Cutting planes from counting electrons and coupling spins: one C–C σ and one π bond of propiolic acid

Propiolic acid (C₃H₂O₂, SMILES C#CC(=O)O, with its heavy atoms numbered from the left). Bond lengths in Å: C1–C2 1.20. We keep 4 electrons in 6 localized RHF/6-31G* orbitals, and freeze the other 32. Filled in the mean field: 1 = σ(C1–C2), 2 = π(C1–C2). Empty: 3 = π*(C1–C2), 4 = σ*(C1–C2), 5 = outer π(C1–C2), 6 = outer σ(C1–C2). Outer orbitals lie beyond the valence shells.

H = Σ h_pq E_pq + ½ Σ (pq|rs)(E_pq E_rs − δ_qr E_ps), where E_pq = a_p†a_q + b_p†b_q, and a and b annihilate up and down electrons. Our bounds are for this finite model, defined by these rounded integrals, with h_pq = h_qp, (pq|rs) = (qp|rs) = (rs|pq) and all others zero. Repulsion integrals under 3 were replaced by their mean field. All energies are in millihartree.
h11 = −2818, h22 = −1939, h33 = −1587, h44 = −1135, h55 = −868, h66 = −903, h16 = 292, h23 = 12, h25 = 367, h34 = 2, h35 = 17, h36 = −2, h45 = 2, h46 = −2, h56 = 1
(11|11) = 767, (11|22) = 550, (11|33) = 541, (11|44) = 731, (11|55) = 524, (11|66) = 539, (22|22) = 487, (22|33) = 492, (22|44) = 550, (22|55) = 442, (22|66) = 437, (33|33) = 524, (33|44) = 567, (33|55) = 438, (33|66) = 430, (44|44) = 751, (44|55) = 514, (44|66) = 519, (55|55) = 431, (55|66) = 413, (66|66) = 443
(12|12) = 84, (13|13) = 30, (14|14) = 136, (15|15) = 56, (16|16) = 83, (23|23) = 138, (24|24) = 35, (25|25) = 73, (26|26) = 35, (34|34) = 51, (35|35) = 36, (36|36) = 8, (45|45) = 30, (46|46) = 26, (56|56) = 31
(11|16) = −153, (11|23) = −4, (11|25) = −164, (11|35) = −24, (22|16) = −54, (22|23) = −3, (22|25) = −96, (22|35) = −17, (33|14) = −5, (33|16) = −58, (33|23) = −8, (33|25) = −97, (33|35) = −16, (44|16) = −140, (44|23) = −6, (44|25) = −161, (44|35) = −26, (55|14) = 27, (55|16) = −66, (55|23) = 28, (55|25) = −89, (55|35) = −22, (66|16) = −69, (66|23) = −3, (66|25) = −77, (66|35) = −13
(12|15) = −57, (12|26) = 30, (12|34) = 60, (12|45) = −10, (12|56) = 38, (13|15) = −3, (13|24) = 32, (13|36) = 5, (13|45) = −25, (14|23) = 104, (14|25) = −10, (14|35) = −48, (14|46) = −32, (15|24) = −5, (15|34) = −42, (15|45) = 11, (15|56) = −20, (16|25) = 53, (16|35) = 6, (23|25) = −5, (23|35) = −32, (24|36) = 5, (24|45) = −28, (25|35) = 17, (26|34) = 19, (26|56) = 21, (34|45) = −7, (34|56) = 25, (35|46) = 15, (45|56) = −4

How far can a lower bound on the energy E of the lowest singlet be raised by linear inequalities that can be derived by hand, with no new matrix conditions? The variational 2-RDM (two-electron reduced density matrix) lower bound, or bootstrap, is a semidefinite program. Its unknowns are the one- and two-body moments (expectation values), and it minimizes ⟨H⟩ under conditions that the true state meets. The moments that it finds, the minimizer, need not be those of any state. They can be taken real, and averaged over spin rotations. We start with the sum rules ⟨N⟩ = 4, ⟨E_pq N⟩ = 4⟨E_pq⟩ and ⟨S²⟩ = 0, and with ⟨O†O⟩ ≥ 0 for every O that removes two electrons (the P condition), adds two (Q) or moves one (G). At each step we try several further conditions, and keep the cheapest that gains at least three quarters as much as the best.

For orbital 1, say, n1 = E11, m1 = 2 − n1, S1 is its spin, and z1, s1 and d1 project on zero, single and double occupation. A configuration lists the number of electrons in each orbital. The upper bound comes from a trial state, here the lowest singlet eigenvector, at −6277.753. Its main configurations, with their weights rounded down, are 220000 96.6%, 202000 2.2%, 111100 0.49%, 110011 0.14%, 020200 0.13%, 200020 0.08%. Numbers are computed in floating point unless they are called proved. Proved bounds are rounded outwards. Unproved energies and gains can be off by 1 in their last digit, as we round them so that they add up. Working uses the printed numbers, an expectation value given without working uses the unrounded moments, and a 0 may be a small number rounded.

Step 1. P, Q and G give −6280.181, which leaves a gap of 2.428. We show a few of the moments, rounded, in units of 10⁻⁴. We mostly pick ones that differ a lot from the trial state's, or that a test below depends on.
moment | meaning | trial state | minimizer
d4 | σ*(C1–C2) doubly occupied | 15 | 18
d5 | outer π(C1–C2) doubly occupied | 12 | 18
n3 | electrons in π*(C1–C2) | 512 | 544
m1m2 | holes in σ(C1–C2) times holes in π(C1–C2) | 69 | 113
S3·S4 | spin correlation of π*(C1–C2) and σ*(C1–C2) | −25 | −34
E32² | a pair from π(C1–C2) to π*(C1–C2) | −2983 | −3056
E31E42 | electrons from σ(C1–C2) to π*(C1–C2) and from π(C1–C2) to σ*(C1–C2) | 4 | −153
Against the trial state, the minimizer changes the terms of H that move no electrons by +3.30. Among the others, it saves most on moving two electrons from σ(C1–C2) and π(C1–C2) to π*(C1–C2) and σ*(C1–C2) (−1.63), then a pair from π(C1–C2) to π*(C1–C2) (−1.01), then a pair from σ(C1–C2) to outer π(C1–C2) (−0.90).

To find the numbered tests, we scan thousands of simple inequalities at the minimizer, and pick a few that it breaks, favouring short ones with a large estimated gain. For contrast, we sometimes add one that it meets.

(1) An odd number of electrons in π(C1–C2) leaves a net spin. With Y = m2 − 1 and T = S2 + 2 S5, Y + 2Tz is odd, so its square is at least 1, and averaging over rotations gives 3Y² + 4T² ≥ 3.
⟨Y²⟩ = ⟨1 − m2 + 2 z2⟩ = 10000 − 582 + 2(262) = 9942
⟨T²⟩ = ⟨¾ s2 + 3 s5 + 4 S2·S5⟩ = ¾(59) + 3(9) + 4(−11) = 27.25
⟨3Y² + 4T² − 3⟩ = 3(9942) + 4(27.25) − 30000 = −65, which is impossible. The trial state gives 6.2.

(2) W = 3 S3·S4 + 2 S1·S4 vanishes unless σ*(C1–C2) has an unpaired electron. If only orbital 3 has one too, W ≥ −9/4, and if only 1 has, W ≥ −3/2. If both have, W is 5/4 in the quartet and −5/4 ± ½√7 in the doublets. So, rounding down, W ≥ −(21/8) s4.
⟨(21/8) s4 + 3 S3·S4 + 2 S1·S4⟩ = (21/8)(49) + 3(−34) + 2(−22) ≈ −17.4, which is impossible. The trial state gives 7.3. Mixing in 17.4/24.7 ≈ 70% of the trial state would repair it, so alone it can close at most that much of the gap.

(3) X = m1 + n3 − m2 − n4 takes integer values, so X² ≥ X.
⟨X⟩ = ⟨m1 + n3 − m2 − n4⟩ = 127 + 544 − 582 − 85 = 4
⟨X²⟩ = ⟨m1 + m2 + n3 + n4 + 2 z1 + 2 z2 + 2 d3 + 2 d4 − 2 m1m2 + 2 m1n3 − 2 m1n4 − 2 m2n3 + 2 m2n4 − 2 n3n4⟩ = 127 + 582 + 544 + 85 + 2(32) + 2(262) + 2(247) + 2(18) − 2(113) + 2(68) − 2(135) − 2(1039) + 2(78) − 2(64) = 46
⟨½X(X − 1)⟩ = ½(46) − ½(4) = 21, so it holds. The trial state gives 66.

A condition's cost is its number of Lagrange multipliers: one for an equation or inequality, and r(r + 1)/2 for each spin block with r rows, which makes 2034 for P, Q and G. Its gain is the rise in the bound when we add it and solve again.
condition | cost | gain
(1) alone | 1 | 0.118
(2) alone | 1 | 0.087
(1) for every choice of orbitals | 30 | 0.187
(2) for every choice of orbitals | 120 | 0.183
We keep (1) for every choice of orbitals, and the gap falls to 2.241.

Step 2.
moment | meaning | trial state | minimizer
m2 | holes in π(C1–C2) | 550 | 586
n3 | electrons in π*(C1–C2) | 512 | 546
m1n4 | holes in σ(C1–C2) times electrons in σ*(C1–C2) | 106 | 130
S2·S4 | spin correlation of π(C1–C2) and σ*(C1–C2) | 12 | 16
E31E42 | electrons from σ(C1–C2) to π*(C1–C2) and from π(C1–C2) to σ*(C1–C2) | 4 | −153

(4) An odd number of electrons in σ(C1–C2), π*(C1–C2) and σ*(C1–C2) leaves a net spin. With Y = m1 + n3 − n4 − 1 and T = S1 + S3 + S4, Y + 2Tz is odd, so 3Y² + 4T² ≥ 3.
⟨Y²⟩ = ⟨1 − m1 − n3 + 3 n4 + 2 z1 + 2 d3 + 2 d4 + 2 m1n3 − 2 m1n4 − 2 n3n4⟩ = 10000 − 125 − 546 + 3(83) + 2(31) + 2(245) + 2(17) + 2(62) − 2(130) − 2(61) = 9906
⟨T²⟩ = ⟨¾ s1 + ¾ s3 + ¾ s4 + 2 S1·S3 + 2 S1·S4 + 2 S3·S4⟩ = ¾(63) + ¾(57) + ¾(49) + 2(14) + 2(−22) + 2(−34) ≈ 43
⟨3Y² + 4T² − 3⟩ = 3(9906) + 4(43) − 30000 = −110, which is impossible. The trial state gives 74. So alone it can close at most 110/184 ≈ 60% of the gap.

(5) The spin of π(C1–C2) can couple to σ*(C1–C2) only while that holds one electron, and S2·S4 is −¾ in a singlet and ¼ in a triplet. So S2·S4 ≤ ¼ s4.
⟨¼ s4 − S2·S4⟩ = ¼(49) − 16 = −3.75, which is impossible. The trial state gives 0.1.

condition | cost | gain
(4) alone | 1 | 0.043
(5) alone | 1 | 0.039
(2) alone | 1 | 0.089
(5) for every choice of orbitals | 30 | 0.039
(4) for every choice of orbitals | 60 | 0.043
(2) for every choice of orbitals | 120 | 0.089
We keep (2) alone, and the gap falls to 2.152.

Step 3. The unit is now 10⁻⁵.
moment | meaning | trial state | minimizer
d4 | σ*(C1–C2) doubly occupied | 154 | 181
m1m2 | holes in σ(C1–C2) times holes in π(C1–C2) | 692 | 1100
m1n4 | holes in σ(C1–C2) times electrons in σ*(C1–C2) | 1061 | 1323
n4n5 | electrons in σ*(C1–C2) times electrons in outer π(C1–C2) | 5 | 182
E32² | a pair from π(C1–C2) to π*(C1–C2) | −29825 | −30541

(6) The spin of σ*(C1–C2) can't pair fully with σ(C1–C2) and π*(C1–C2) at once. They have spin j ≤ 1, and its product with a spin ½ is at least −(j + 1)/2. So S4·(S1 + S3) ≥ −s4.
⟨s4 + S1·S4 + S3·S4⟩ = 481 + (−228) + (−269) = −16, which is impossible. The trial state gives 3.1. So alone it can close at most 16/19.1 ≈ 84% of the gap.

(7) An odd number of electrons in π*(C1–C2) and outer σ(C1–C2) leaves a net spin. With Y = 2 m1 + n3 − 2 n4 − n6 − 1 and T = S3 + S6, Y + 2Tz is odd, so 3Y² + 4T² ≥ 3.
⟨Y²⟩ = ⟨1 − n3 + 8 n4 + 3 n6 + 8 z1 + 2 d3 + 8 d4 + 2 d6 + 4 m1n3 − 8 m1n4 − 4 m1n6 − 4 n3n4 − 2 n3n6 + 4 n4n6⟩ = 100000 − 5391 + 8(843) + 3(365) + 8(321) + 2(2457) + 8(181) + 2(114) + 4(668) − 8(1323) − 4(592) − 4(650) − 2(24) + 4(89) = 99034
⟨T²⟩ = ⟨¾ s3 + ¾ s6 + 2 S3·S6⟩ = ¾(477) + ¾(137) + 2(−5) = 450.5
⟨3Y² + 4T² − 3⟩ = 3(99034) + 4(450.5) − 300000 = −1096, which is impossible. The trial state gives 3316. So alone it can close at most 1096/4412 ≈ 25% of the gap.

condition | cost | gain
(6) alone | 1 | 0.036
(7) alone | 1 | 0.023
(4) alone | 1 | 0.039
(6) and (7) | 2 | 0.067
(6) for every choice of orbitals | 60 | 0.036
(4) for every choice of orbitals | 60 | 0.039
We keep (6) and (7), and the gap falls to 2.085.

One more scan finds no promising inequality that differs much from the earlier tests, so we stop.

Erdahl's T1 condition is ⟨O†O + OO†⟩ ≥ 0 for any sum O of products of three annihilators. The three-body terms cancel. T2 is like T1, but for products of a creator followed by two annihilators. T2′ extends T2 by letting each of its two squares add its own single annihilators, on any of the same orbitals, to O.
These three additions cost 33, and close 14% of the gap. Leaving out each addition in turn would lose 0.219, 0.000 and 0.067. So (2) could now be dropped. For comparison, P, Q and G would leave 1.375 with all of T1 at a cost of 2695, or 0.018 with all of T2′ at a cost of 30201. On top of all of T2′, our inequalities would add next to nothing.

For the conditions that we kept, the Lagrange multipliers write H as a constant plus terms with nonnegative expectation values (a sum-of-squares certificate, too long to print). Rounding them and the trial state, checking in exact arithmetic and rounding the result outwards proves −6279.839 ≤ E ≤ −6277.753.
Evaluating the certificate in the trial state shows where the remaining gap is, rounded so as to add up: 0.850 in P, 0.062 in Q, 1.025 in G, 0.019 in (1) for every choice of orbitals and 0.129 in (6) and (7). The other condition has under 0.001.